Exactly solvable pieces for the SU(3) Heisenberg model on the triangular kagome lattice with the short diagonals of its dodecagons, J = (1/3, 1/4, 1, 2/3)

SU(3) spins, each with three colours, sit on the infinite triangular kagome lattice with the short diagonals of its dodecagons. Its 2D cell has nine sites (A1 to A3, B1 to B6), and B1(0,−1) is B1 shifted by (0,−1) cells. Each cell's 30 bonds form four symmetry classes:
class 1, J₁ = 1/3: A1–B1(0,−1), A1–B3(1,−1), A1–B4, A1–B6, A2–B1, A2–B2, A2–B4, A2–B5, A3–B2, A3–B3, A3–B5(−1,0), A3–B6 (making a connected net)
class 2, J₂ = 1/4: B1–B3(1,0), B1–B5, B2–B4, B2–B6, B3–B5(−1,0), B4–B6 (making triangles)
class 3, J₃ = 1: A1–A2, A1–A2(0,−1), A1–A3, A1–A3(1,−1), A2–A3, A2–A3(1,0) (short diagonals, making a connected net)
class 4, J₄ = 2/3: B1–B2, B1–B6(0,1), B2–B3, B3–B4(−1,1), B4–B5, B5–B6(1,0) (short diagonals, making hexagons)
H = Σ J Pᵢⱼ counts each bond once, and Pᵢⱼ swaps two sites' colours. Bound the ground-state energy per site, e.

Decimal bounds are rounded outwards (lower ones down, upper ones up). Gaps and percentages come from the printed numbers.

Let pₖ be the mean of ⟨P⟩ over class k. The classes have 4/3, 2/3, 2/3 and 2/3 bonds per site, so e = (4/9)p₁ + (1/6)p₂ + (2/3)p₃ + (4/9)p₄. An operator inequality on a small piece, averaged over its symmetry copies, constrains p₁, p₂, p₃ and p₄ in any state. Minimizing e under such constraints gives a lower bound. A piece's sites are numbered as listed. The sum C of all swaps within a set equals Σ (column − row) over the boxes of its Young diagram, which has at most three rows, and subsets' diagrams combine by the Littlewood–Richardson rule. Diagrams are given by row lengths, in the order of the C terms.

Single bonds allow −1 ≤ p₁, p₂, p₃, p₄ ≤ 1, so e ≥ −31/18, with the optimum p = (−1, −1, −1, −1).

Stars.
(a) On the four-arm star {A1, A2, A3, A2(0,−1), A3(1,−1)}, P₁₂+P₁₃+P₁₄+P₁₅ = C(1…5) − C(2…5) has minimum −2, at [2,2,1] [2,2] (C = −2, 0) and [3,1,1] [3,1] (C = 0, 2), and next −1, at [4,1] [4] (C = 5, 6). Its four bonds of class 3 give 4p₃ ≥ −2, which the last optimum's −4 violates.
(b) The four-arm star {B1, A2, B2, A1(0,1), B6(0,1)} has the levels of (a). Its bonds 1–2, 1–4 (class 1) and 1–3, 1–5 (class 4) give 2p₁ + 2p₄ ≥ −2, which the last optimum's −4 violates.
(c) On the six-arm star {B1, A2, B2, B5, A1(0,1), B3(1,0), B6(0,1)}, P₁₂+P₁₃+P₁₄+P₁₅+P₁₆+P₁₇ = C(1…7) − C(2…7) has minimum −2, at [3,3,1] [3,3] (C = 1, 3), [4,2,1] [4,2] (C = 3, 5) and [5,1,1] [5,1] (C = 7, 9), and next −1. Its bonds 1–2, 1–5 (class 1), 1–4, 1–6 (class 2) and 1–3, 1–7 (class 4) give 2p₁ + 2p₂ + 2p₄ ≥ −2, which the last optimum's −6 violates.
By (a), (b) and (c), e = (1/6)(4p₃) + (5/36)(2p₁ + 2p₄) + (1/12)(2p₁ + 2p₂ + 2p₄) ≥ −1/3 − 5/18 − 1/6 = −7/9, now at p = (0, 0, −1/2, −1).

Simplices gain nothing, as p = (0, 0, −1/2, −1) still satisfies all 5 inequalities kept for these pieces, which aren't listed here.

Complete multipartite pieces.
(d) On the square {A1, A2, A3, B4} (opposite corners first), P₁₃+P₁₄+P₂₃+P₂₄ = C(1…4) − C(3,4) − C(1,2) has minimum −2, at [2,1,1] [2] [1,1] (C = −2, 1, −1) and [2,2] [2] [2] (C = 0, 1, 1), up to swapping like groups of sites, and next 0, for example at [2,1,1] [1,1] [1,1] (C = −2, −1, −1). Its bonds 1–4, 2–4 (class 1) and 1–3, 2–3 (class 3) give 2p₁ + 2p₃ ≥ −2, which the last optimum's −1 satisfies.
They gain nothing, as p = (0, 0, −1/2, −1) still satisfies all 10 inequalities kept for these pieces. The others aren't listed here.

Pieces with weighted inner bonds gain nothing, as p = (0, 0, −1/2, −1) still satisfies all 140 inequalities kept for these pieces, which aren't listed here.

Trial states give upper bounds.
A group of n sites, antisymmetrized in n colours, has P = −1 inside. Between groups of n and m sites with s colours in common, ⟨P⟩ = s/(nm).
Colour {A1, A2, A3} with 1,2,3, {B1, B2, B6(0,1)} with 1,2,3 and {B3, B4(−1,1), B5(−1,1)} with 1,2,3, and repeat in every cell. Then p₁ = 1/3, p₂ = 1/3, p₃ = (3 × (−1) + 3 × 1/3)/6 = −1/3 and p₄ = (4 × (−1) + 2 × 1/3)/6 = −5/9, so e ≤ −43/162 < −0.2654.
Random colours have e = 31/54, and the trial state gains 68/81 on that.

Each row keeps the pieces above it, except in the last column. Gaps run from the exact fractions above to the −43/162 of the trial state, relative to that gain.
pieces added | inequalities kept for these pieces (the strongest for each left side) | e ≥ | gap | e ≥ from these and single bonds
single bonds | 8 | −1.7223 | 174% | −1.7223
stars | 22 | −0.7778 | 61% | −0.7778
simplices | 5 | −0.7778 | 61% | −1.7223
complete multipartite pieces | 10 | −0.7778 | 61% | −1.1112
pieces with weighted inner bonds | 140 | −0.7778 | 61% | −1.1197
The last column also rests on:
  2p₂ + 2p₄ ≥ −2, from equal weights on the square {B1, B4, B2, B5} (opposite corners first)
  3p₁ + 5p₃ ≥ −4, from weights 2 (3–4, 3–5) and 1 (1–2, 1–3, 1–4, 1–5) on the 5-site piece {A1, A2(0,−1), A2, A3, B4}
  3p₁ + 2p₂ + p₃ + 2p₄ ≥ −4, from weights 2 (3–4, 3–5) and 1 (1–2, 1–3, 1–4, 1–5) on the 5-site piece {A1, A2, B1(0,−1), B6, B3(1,−1)}
  −8p₁ + 2p₂ + 2p₄ ≥ −6, from weights 1 (2–4, 2–5, 3–4, 3–5) and −2 (1–2, 1–3, 1–4, 1–5) on the square pyramid {A1, B4, B1(0,−1), B6, B3(1,−1)}
  for complete multipartite pieces, e = (2/9)p₃ + (5/18)p₄ + (2/9)(2p₁ + 2p₃) + (1/12)(2p₂ + 2p₄) ≥ −2/9 − 5/18 − 4/9 − 1/6 = −10/9
  for pieces with weighted inner bonds, e = (5/18)p₄ + (14/117)(3p₁ + 5p₃) + (8/117)(3p₁ + 2p₂ + p₃ + 2p₄) + (7/468)(−8p₁ + 2p₂ + 2p₄) ≥ −5/18 − 56/117 − 32/117 − 7/78 = −131/117
Of the inequalities kept in all rows together, 169 aren't printed above, as no bound in the table needs them.

So −0.7778 ≤ e ≤ −0.2654. The trial state leaves slack 2/3 in (a), 14/9 in (b) and 20/9 in (c). Multiplied by 1/6, 5/36 and 1/12, that is 22%, 42% and 36% of the gap of 83/162. With e ≤ −43/162, single bonds and the lettered inequalities force −0.500 ≤ p₃ ≤ 0.269.

Varying J₁ alone also uses:
  p₂ + 2p₄ ≥ −2, from equal weights on the three-arm star {B1, B2, B5, B6(0,1)}
  4p₁ ≥ −2, from equal weights on the four-arm star {A1, B4, B6, B1(0,−1), B3(1,−1)}
  4p₁ + 4p₃ ≥ −2, from equal weights on the eight-arm star {A1, A2, A3, B4, B6, A2(0,−1), B1(0,−1), A3(1,−1), B3(1,−1)}
The bound is then a broken line:
J₁ | optimal p | e ≥
0 to 5/6 | (0, 0, −1/2, −1) | −7/9
5/6 to 2 | (−1/2, 0, 0, −1/2) | −2/9 − (2/3)J₁